Pair creation of bosons on a graph of five sites and five bonds

The a are boson annihilation operators. Enclose the lowest eigenvalue E₀ of
  (a) H = 10a₁†a₁ + 7a₂†a₂ + 10a₃†a₃ + 6a₄†a₄ + 6a₅†a₅ + (2a₁a₂ + 2a₂a₃ + 2a₂a₄ + 2a₂a₅ + 2a₄a₅ + h.c.)
  (b) H = 8a₁†a₁ + 8a₂†a₂ + 8a₃†a₃ + 10a₄†a₄ + 10a₅†a₅ − (2a₁a₂ + 2a₂a₃ + 2a₂a₄ + 2a₂a₅ − a₄a₅ + h.c.)
  (c) H = 5a₁†a₁ + 5a₂†a₂ + 5a₃†a₃ + 8a₄†a₄ + 8a₅†a₅ − (2a₁a₂ + 2a₂a₃ − a₂a₄ − a₂a₅ − a₄a₅ + h.c.)

Bounds are rounded outwards (lower ones down, upper ones up). Percentages come from the rounded numbers as printed.

(a) Write |A|² for A†A, and share each pair term between the squares of its two sites:
  |9a₁ + a₂†|² = 1 + 81a₁†a₁ + a₂†a₂ + (9a₁a₂ + h.c.)
  |a₁† + 6a₂ + a₃† + a₄† + a₅†|² = 4 + a₁†a₁ + 36a₂†a₂ + a₃†a₃ + a₄†a₄ + a₅†a₅ + (6a₁a₂ + a₃†a₁ + a₄†a₁ + a₅†a₁ + 6a₂a₃ + 6a₂a₄ + 6a₂a₅ + a₄†a₃ + a₅†a₃ + a₅†a₄ + h.c.)
  |a₂† + 9a₃|² = 1 + a₂†a₂ + 81a₃†a₃ + (9a₂a₃ + h.c.)
  |a₂† + 5a₄ + a₅†|² = 2 + a₂†a₂ + 25a₄†a₄ + a₅†a₅ + (5a₂a₄ + a₅†a₂ + 5a₄a₅ + h.c.)
  |a₂† + a₄† + 5a₅|² = 2 + a₂†a₂ + a₄†a₄ + 25a₅†a₅ + (a₄†a₂ + 5a₂a₅ + 5a₄a₅ + h.c.)
Subtracting these from H with weights 1/9, 1/6, 1/9, 1/5, 1/5 leaves R, where
  90R = −152 + 75a₁†a₁ + 34a₂†a₂ + 75a₃†a₃ + 57a₄†a₄ + 57a₅†a₅ − (15a₃†a₁ + 15a₄†a₁ + 15a₅†a₁ + 18a₄†a₂ + 18a₅†a₂ + 15a₄†a₃ + 15a₅†a₃ + 15a₅†a₄ + h.c.).
The quadratic part of 90R is (2/17)|17a₂ − 9a₄ − 9a₅|² + 3|5a₁ − a₃ − a₄ − a₅|² + (9/2)|4a₃ − a₄ − a₅|² + (9/5134)|151a₄ − 121a₅|² + (2160/151)|a₅|², so E₀ ≥ −76/45 ≥ −1.6889.

For an upper bound, take (8 − a₁†a₂† − a₂†a₃† − a₂†a₄† − a₂†a₅† − a₄†a₅†)|0⟩. With amplitudes v₀ and vᵢⱼ, pair couplings g and frequencies ω, the energy is 2v₀Σ gᵢⱼvᵢⱼ + Σ (ωᵢ + ωⱼ)vᵢⱼ² over the squared norm. So ⟨H⟩ = [16·(−10) + 17 + 17 + 13 + 13 + 12]/69 = −88/69 ≤ −1.2753.

Hence −1.6889 ≤ E₀ ≤ −1.2753, a gap of 32% of the trial energy's depth below the vacuum (at 0). Numerically (uncertified) E₀ ≈ −1.5796, so the upper bound has 74% of the slack.

(b) Take
  |7a₁ − a₂†|² = 1 + 49a₁†a₁ + a₂†a₂ − (7a₁a₂ + h.c.)
  |−a₁† + 7a₂ − a₃† − a₄† − a₅†|² = 4 + a₁†a₁ + 49a₂†a₂ + a₃†a₃ + a₄†a₄ + a₅†a₅ − (7a₁a₂ − a₃†a₁ − a₄†a₁ − a₅†a₁ + 7a₂a₃ + 7a₂a₄ + 7a₂a₅ − a₄†a₃ − a₅†a₃ − a₅†a₄ + h.c.)
  |−a₂† + 7a₃|² = 1 + a₂†a₂ + 49a₃†a₃ − (7a₂a₃ + h.c.)
  |−2a₂† + 18a₄ + a₅†|² = 5 + 4a₂†a₂ + 324a₄†a₄ + a₅†a₅ − (36a₂a₄ + 2a₅†a₂ − 18a₄a₅ + h.c.)
  |−2a₂† + a₄† + 18a₅|² = 5 + 4a₂†a₂ + a₄†a₄ + 324a₅†a₅ − (2a₄†a₂ + 36a₂a₅ − 18a₄a₅ + h.c.)
Subtracting these from H with weights 1/7, 1/7, 1/7, 1/36, 1/36 leaves R, where
  252R = −286 + 216a₁†a₁ + 124a₂†a₂ + 216a₃†a₃ + 209a₄†a₄ + 209a₅†a₅ − (36a₃†a₁ + 36a₄†a₁ + 36a₅†a₁ − 14a₄†a₂ − 14a₅†a₂ + 36a₄†a₃ + 36a₅†a₃ + 36a₅†a₄ + h.c.).
Its quadratic part is diagonally dominant, hence nonnegative, so E₀ ≥ −143/126 ≥ −1.1350.

For an upper bound, take (16 + 2a₁†a₂† + 2a₂†a₃† + 2a₂†a₄† + 2a₂†a₅† − a₄†a₅†)|0⟩. So ⟨H⟩ = [32·(−17) + 16·4 + 16·4 + 18·4 + 18·4 + 20]/273 = −12/13 ≤ −0.9230.

Hence −1.1350 ≤ E₀ ≤ −0.9230, a gap of 23% of the trial energy's depth below the vacuum (at 0). Numerically E₀ ≈ −1.0573, so the upper bound has 63% of the slack.

(c) Take
  |4a₁ − a₂†|² = 1 + 16a₁†a₁ + a₂†a₂ − (4a₁a₂ + h.c.)
  |−2a₁† + 8a₂ − 2a₃† + a₄† + a₅†|² = 10 + 4a₁†a₁ + 64a₂†a₂ + 4a₃†a₃ + a₄†a₄ + a₅†a₅ − (16a₁a₂ − 4a₃†a₁ + 2a₄†a₁ + 2a₅†a₁ + 16a₂a₃ − 8a₂a₄ − 8a₂a₅ + 2a₄†a₃ + 2a₅†a₃ − a₅†a₄ + h.c.)
  |−a₂† + 4a₃|² = 1 + a₂†a₂ + 16a₃†a₃ − (4a₂a₃ + h.c.)
  |a₂† + 14a₄ + a₅†|² = 2 + a₂†a₂ + 196a₄†a₄ + a₅†a₅ + (14a₂a₄ + a₅†a₂ + 14a₄a₅ + h.c.)
  |a₂† + a₄† + 14a₅|² = 2 + a₂†a₂ + a₄†a₄ + 196a₅†a₅ + (a₄†a₂ + 14a₂a₅ + 14a₄a₅ + h.c.)
Subtracting these from H with weights 1/4, 1/16, 1/4, 1/28, 1/28 leaves R, where
  112R = −142 + 84a₁†a₁ + 48a₂†a₂ + 84a₃†a₃ + 101a₄†a₄ + 101a₅†a₅ − (28a₃†a₁ − 14a₄†a₁ − 14a₅†a₁ + 4a₄†a₂ + 4a₅†a₂ − 14a₄†a₃ − 14a₅†a₃ + 7a₅†a₄ + h.c.).
Its quadratic part is diagonally dominant, hence nonnegative, so E₀ ≥ −71/56 ≥ −1.2679.

For an upper bound, take (16 + 3a₁†a₂† + 3a₂†a₃† − a₂†a₄† − a₂†a₅† − a₄†a₅†)|0⟩. So ⟨H⟩ = [32·(−15) + 10·9 + 10·9 + 13 + 13 + 16]/277 = −258/277 ≤ −0.9314.

Hence −1.2679 ≤ E₀ ≤ −0.9314, a gap of 36% of the trial energy's depth below the vacuum (at 0). Numerically E₀ ≈ −1.1273, so the upper bound has 58% of the slack.